The saturation field of the spin-½ XXZ chain of linked triangles

Each cell n ∈ ℤ has spins aₙ, bₙ and cₙ of length ½ (ħ = 1), and

H = H₀ − h Sᶻ_total, with H₀ = Σₙ [−(aˣₙbˣₙ + aʸₙbʸₙ) − (bˣₙcˣₙ + bʸₙcʸₙ) − (aˣₙcˣₙ + aʸₙcʸₙ) − 2 (aᶻₙbᶻₙ + bᶻₙcᶻₙ + aᶻₙcᶻₙ) + cˣₙaˣₙ₊₁ + cʸₙaʸₙ₊₁ + 2 cᶻₙaᶻₙ₊₁].

Bracket h_sat, the least h at which the polarized state is a ground state.

Bounds, and their ratios to the one-magnon threshold h₁, are rounded outwards (lower ones down, upper ones up), but values after ≈ are rounded to the nearest. Those ratios and the excesses come from the printed numbers.

The polarized state has ⟨H₀⟩ = −3 × 2 × 1/4 + 2 × 1/4 = −1 per cell. A magnon (one spin lowered by a step) of momentum k costs an eigenvalue of h + T, where the Hermitian matrix T has

T_aa = 1, T_bb = 2, T_cc = 1, T_ab = −0.5, T_ac = −0.5 + 0.5 e^(−ik), T_bc = −0.5.

With u = cos k, det(h + T) = h³ + 4h² + 0.5uh + 4h + 1.25u + 0.25. This is (h + 1)(h² + 3h + 1.5) at k = 0 and (h + 2)(h² + 2h − 0.5) at k = π. Over all k, the largest root in h occurs at k = π. Below it a magnon lowers the energy, so h_sat ≥ h₁ = (−2 + √6)/2 ≈ 0.22474.

For each spin let ν = ½ − Sᶻ and β = S⁺. Then, summing the quadratic form over sites, H = const + β†(h + T)β + V, with

V = Σₙ [−2 [ν(aₙ)ν(bₙ) + ν(bₙ)ν(cₙ) + ν(aₙ)ν(cₙ)] + 2 ν(cₙ)ν(aₙ₊₁)].

Magnons attract through ν(aₙ)ν(bₙ), ν(bₙ)ν(cₙ) and ν(aₙ)ν(cₙ), so h₁ might not suffice.

N magnons that change H₀ by E prove h_sat ≥ −E/N. On Bloch sums of the magnon pairs a₁b₁, a₁c₁, a₁a₂ and b₁c₁ with momentum 0, H₀ changes by [[1, −0.5, 0, −0.5], [−0.5, 0, 0.5, −0.5], [0, 0.5, 2, 0], [−0.5, −0.5, 0, 1]], with lowest level at most −0.5663, so h_sat ≥ 0.2831, above h₁. Each row below limits the span from the first magnon to the last, in sites ordered a₁, b₁, c₁, a₂, …, which cramps the larger N.

N | greatest span | states | momentum | mean span | h_sat ≥ | above h₁?
2 | 48 | 144 | 0 | 2.1 | 0.37691 | yes
3 | 24 | 828 | π | 2.0 | 0.71063 | yes
4 | 16 | 1680 | 0 | 9.7 | 0.57496 | yes
5 | 12 | 1485 | π | 8.7 | 0.57141 | yes
6 | 12 | 2376 | 0 | 8.0 | 0.71049 | yes

The three magnons favour a₁b₁c₁ (96%), a₁b₁a₂ (1.7%) and c₁b₂c₂ (1.7%), with the rest spread over other configurations.

From above, H is the sum of the translates of

K = −(aˣ₁bˣ₁ + aʸ₁bʸ₁) − (bˣ₁cˣ₁ + bʸ₁cʸ₁) − (aˣ₁cˣ₁ + aʸ₁cʸ₁) − 2 (aᶻ₁bᶻ₁ + bᶻ₁cᶻ₁ + aᶻ₁cᶻ₁) + cˣ₁aˣ₂ + cʸ₁aʸ₂ + 2 cᶻ₁aᶻ₂ − h[(1/2) (aᶻ₁ + aᶻ₂) + bᶻ₁ + cᶻ₁],

whose polarized state lies below all its states with 1, 2, 3 and 4 magnons beyond h ≈ 2.167, 0.151, 0.458 and 0.000, so h_sat ≤ 2.167. Longer runs of sites, and added terms that cancel between translates, give these upper bounds:

best cluster tried of each length | equal shares | best terms added | excess over 0.71063 | time
a₁…a₂ | 2.167 | 0.760 | 6.9% | 0.04 s
a₁…b₂ | 1.347 | 0.7166 | 0.84% | 0.06 s
b₁…a₃ | 1.094 | 0.7131 | 0.35% | 0.08 s
a₁…a₃ | 1.655 | 0.71141 | 0.11% | 0.1 s
a₁…b₃ | 0.933 | 0.71092 | 0.041% | 0.3 s
a₁…c₃ | 1.097 | 0.71084 | 0.030% | 0.7 s
a₁…a₄ | 1.483 | 0.71068 | 0.0070% | 7 s

So 0.71063 ≤ h_sat ≤ 0.71068, which is 3.1 to 3.2 times h₁. The lower bound comes from the row with N = 3 and greatest span 24, and the upper from the row a₁…a₄, by separate certificates that are not printed.

With coupling g on cᶻₙaᶻₙ₊₁, and 2, 3 and 4 magnons kept within spans of only 32, 16 and 10 sites, which can understate or hide their binding:

g | h₁ | reached at | from 2 to 4 magnons | best upper bound on a₁…c₃
3 | (−3 + √33)/4 ≈ 0.6861 | k = π | 1.0437 (N = 3) | 1.0441
4 | (−1 + √11)/2 ≈ 1.1583 | k = π | 1.3770 (N = 3) | 1.3774
6 | 3√2/2 ≈ 2.1213 | k = π | 2.2422 (N = 2) | 2.2670